Weighted clusters for the spin-1/2 XXZ model in a field on the stacked honeycomb lattice, J = (1, 1), Δ = 2, h = 5

Spins 1/2 sit on the infinite stacked honeycomb lattice (identical layers directly above each other). Its 3D cell has two sites (A1, A2), and A2(−1,0,0) is A2 shifted by (−1,0,0) cells. Each cell's five bonds form two symmetry classes:
class 1, J₁ = 1: A1–A2, A1–A2(−1,0,0), A1–A2(0,−1,0) (in a layer, making sheets)
class 2, J₂ = 1: A1–A1(0,0,1), A2–A2(0,0,1) (between layers, making chains)
H = Σ J (SˣᵢSˣⱼ + SʸᵢSʸⱼ + Δ SᶻᵢSᶻⱼ) − h Σ Sᶻᵢ counts each bond once, with Δ = 2, h = 5 and ħ = 1. Bound the ground-state energy per site, e.

Bounds are rounded outwards (lower ones down, upper ones up), and a tiny safety margin can shift even round values. Unless stated otherwise, gaps and percentages come from the printed numbers.

Let t₁, t₂ be the means of ⟨SˣSˣ + SʸSʸ⟩ over each class, z₁, z₂ those of ⟨SᶻSᶻ⟩ over each class and m that of ⟨Sᶻ⟩ over the sites. Then e = 1.5 t₁ + t₂ + 3z₁ + 2z₂ − 5m. Let each bond take the field |J| from each end. One bond splits by its total Sᶻ, with levels −1, 0, −0.5, 1.5. Term by term, e ≥ −(5/2) × 1 = −2.5000.

Any state bounds e from above. These repeat a unit along the given cell vectors, perhaps with commuting or disjoint gates on top, so that interval arithmetic can evaluate them on the infinite lattice.
optimized unit | repeated by | e ≤
four unentangled spins | (1,0,0) (0,1,0) (0,0,2) | −1.4583
four spins with 10 commuting gates exp(−iθSᶻSᶻ), one a bond, in local axes | (1,0,0) (0,1,0) (0,0,2) | −1.5434
one 16-site cluster | (1,0,2) (1,0,−2) (1,−2,0) | −1.5184
one 16-site cluster joined by four 4-site gates | (2,−2,0) (1,1,0) (0,0,2) | −1.5603

For Anderson's cluster bound, spread one cell's total couplings, 3 for t₁, 2 for t₂, 6 for z₁, 4 for z₂ and −10 for m, over the matching terms in a cluster, to make an operator W. Averaged over its symmetry copies, ⟨W⟩ = 2e in the ground state, so e ≥ λ/2 for its lowest eigenvalue λ. The weights can be tuned, and other terms added with weights that cancel over equivalent places, since neither changes that average. These are six of 42 clusters tried with tuned weights, each the best trade-off of bound and simplicity in its size range, except IV, picked as a weaker contrast:
I, A1 with four of its five neighbours: A1, A2(−1,0,0), A2(0,−1,0), A1(0,0,1), A1(0,0,−1)
II, A1 with its five neighbours: A1, A1(0,0,1), A1(0,0,−1), A2, A2(−1,0,0), A2(0,−1,0)
III, a class-2 bond with seven of its eight neighbours: A1, A1(0,0,1), A2, A2(0,0,1), A2(−1,0,0), A2(0,−1,0), A2(−1,0,1), A2(0,−1,1), A1(0,0,−1)
IV, A1 with two of its five neighbours and six further sites: A1, A1(0,0,1), A1(0,0,−1), A2(0,0,1), A2(0,0,−1), A2(−1,0,1), A2(−1,0,−1), A2(0,−1,1), A2(0,−1,−1)
V, a class-1 bond with its eight neighbours: A1, A2, A1(0,0,1), A1(0,0,−1), A2(0,0,1), A2(0,0,−1), A1(1,0,0), A1(0,1,0), A2(−1,0,0), A2(0,−1,0)
VI, a square with ten of its twelve neighbours: A1, A2, A2(0,0,1), A1(0,0,1), A1(0,0,−1), A2(0,0,−1), A1(1,0,0), A1(0,1,0), A1(1,0,1), A1(0,1,1), A2(−1,0,0), A2(0,−1,0), A2(−1,0,1), A2(0,−1,1)

The table has certified lower bounds on e, with the number of free weights in brackets. The gap is from a row's best bound to the best trial state's energy, relative to that energy's magnitude, 1.5603.
cluster | sites | bonds by class | equal weights | tuned weights | added pair terms | added three-site terms | gap | seconds
I | 5 | 2+2 | −2.9510 | −1.7739 (2) | none free | none free | 14% | 0.2
II | 6 | 3+2 | −3.0624 | −1.7014 (2) | none free | none free | 9.0% | 0.6
III | 9 | 6+5 | −2.1319 | −1.6610 (10) | −1.6540 (16) | −1.6386 (60) | 5.0% | 5
IV | 9 | 6+2 | −2.8199 | −1.7368 (2) | −1.7352 (4) | −1.7340 (8) | 11% | 2
V | 10 | 7+4 | −2.3490 | −1.6445 (6) | −1.6356 (10) | −1.6194 (34) | 3.8% | 7
VI | 14 | 11+8 | −1.8983 | −1.6282 (16) | −1.6159 (42) | not run | 3.6% | 23
On VI, tuned weights close 80% of the gap from −1.8983 and added pair terms 3.6%. The 6 sites of II beat the 9 of IV by 0.0326.

Number the sites of V from 1 to 10. Each row's terms share its weight evenly.
for | terms | equal weight | mean in a ground state of that W | tuned weight
t₁ | 1–2 | 3/7 | −0.074 | 1.71
t₁ | 1–9, 1–10, 2–7, 2–8 | 12/7 | −0.125 | 1.32
t₁ | 3–5, 4–6 | 6/7 | −0.037 | −0.03
t₂ | 1–3, 1–4, 2–5, 2–6 | 2 | −0.245 | 2
z₁ | 1–2 | 6/7 | 0.066 | 1.09
z₁ | 1–9, 1–10, 2–7, 2–8 | 24/7 | −0.157 | 3.97
z₁ | 3–5, 4–6 | 12/7 | 0.169 | 0.94
z₂ | 1–3, 1–4, 2–5, 2–6 | 4 | −0.185 | 4
m | 1, 2 | −2 | −0.294 | −5.99
m | 3, 4, 5, 6 | −4 | 0.417 | −2.47
m | 7, 8, 9, 10 | −4 | 0.480 | −1.54
Equal weights let m be −0.294 on site 1 but 0.480 on the equivalent site 7. Tuning gives these two terms the weights −3.0 and −0.39, and both means become 0.256 in a mixture of the tuned W's lowest states. For total Sᶻ = 1, 2, 3, 4, 5, W's lowest levels are −3.2868, −3.2883, −3.2894, −3.2012, −2.5000, and no other sector goes below the least of them. With these rounded weights, interval Cholesky factorization proves W ≥ −3.2894, so e ≥ −1.6447. The table's −1.6445 comes from a separate certificate, with the weights tuned to seven decimals.

That optimum still tells apart operators that the lattice makes equivalent. Added terms equalize the sets (a), (b) and (c) in turn, each the best of up to four tried, using three of the four further free weights.
set | added terms | mean just before its turn | weight
(a) | SˣSˣ + SʸSʸ on 1–5, 1–6, 2–3, 2–4 | 0.144 | −0.49
(a) | SˣSˣ + SʸSʸ on 3–9, 3–10, 4–9, 4–10, 5–7, 5–8, 6–7, 6–8 | 0.175 | 0.49
(b) | SˣSˣ + SʸSʸ on 1–7, 1–8, 2–9, 2–10 | 0.128 | −0.21
(b) | SˣSˣ + SʸSʸ on 7–8, 9–10 | 0.162 | 0.21
(c) | Sᶻ₁Sᶻ₇, Sᶻ₁Sᶻ₈, Sᶻ₂Sᶻ₉, Sᶻ₂Sᶻ₁₀ | 0.067 | −0.17
(c) | Sᶻ₇Sᶻ₈, Sᶻ₉Sᶻ₁₀ | 0.118 | 0.17
The eleven earlier weights are now 1.36, 1.71, −0.07, 2, 1.46, 3.72, 0.82, 4, −6.21, −2.36, −1.43. With this rounding, W ≥ −3.2722, so e ≥ −1.6361, a gain of 0.0086. With unrounded weights, the three steps bring 44%, 25% and 31% of the gain. The table's −1.6356 comes from a separate certificate, with all ten free weights tuned to seven decimals.

The best lower bound is the table's entry for VI with added pair terms, whose certificate isn't printed. So −1.6159 ≤ e ≤ −1.5603, which is 0.1020 to 0.1576 below the unentangled state's −1.4583. Diagonalizing 16 sites with periods (1,0,2) (1,0,−2) (1,−2,0) gives an uncertified −1.5952.
uncertified mean | optimum of cluster VI | best trial state | difference × coefficient in e
t₁ | −0.1787 | −0.1684 | 0.0155
t₂ | −0.1886 | −0.1713 | 0.0173
z₁ | 0.0270 | 0.0460 | 0.0570
z₂ | 0.0247 | 0.0439 | 0.0384
m | 0.2579 | 0.2725 | −0.0730
The last column adds up to 0.0552, which differs from cluster VI's gap of 0.0556 owing to rounding.

Retuning cluster V, without added terms, at other values of h gives these bounds, beside some of its uncertified means:
h | e ≥ | m
2 | −1.3574 | 0.02
3 | −1.3823 | 0.04
4 | −1.4495 | 0.12
6 | −1.9311 | 0.33
7 | −2.3001 | 0.40
9 | −3.2501 | 0.50
Used as a trial state at another h, the original ground state has energy e + (−m)(h − 5), which can't be below that row's bound. Since e ≤ −1.5603, h = 7 gives m ≤ (−2.3001 + 1.5603)/(−2) ≤ 0.370 and h = 4 gives m ≥ (−1.4495 + 1.5603)/1 ≥ 0.110.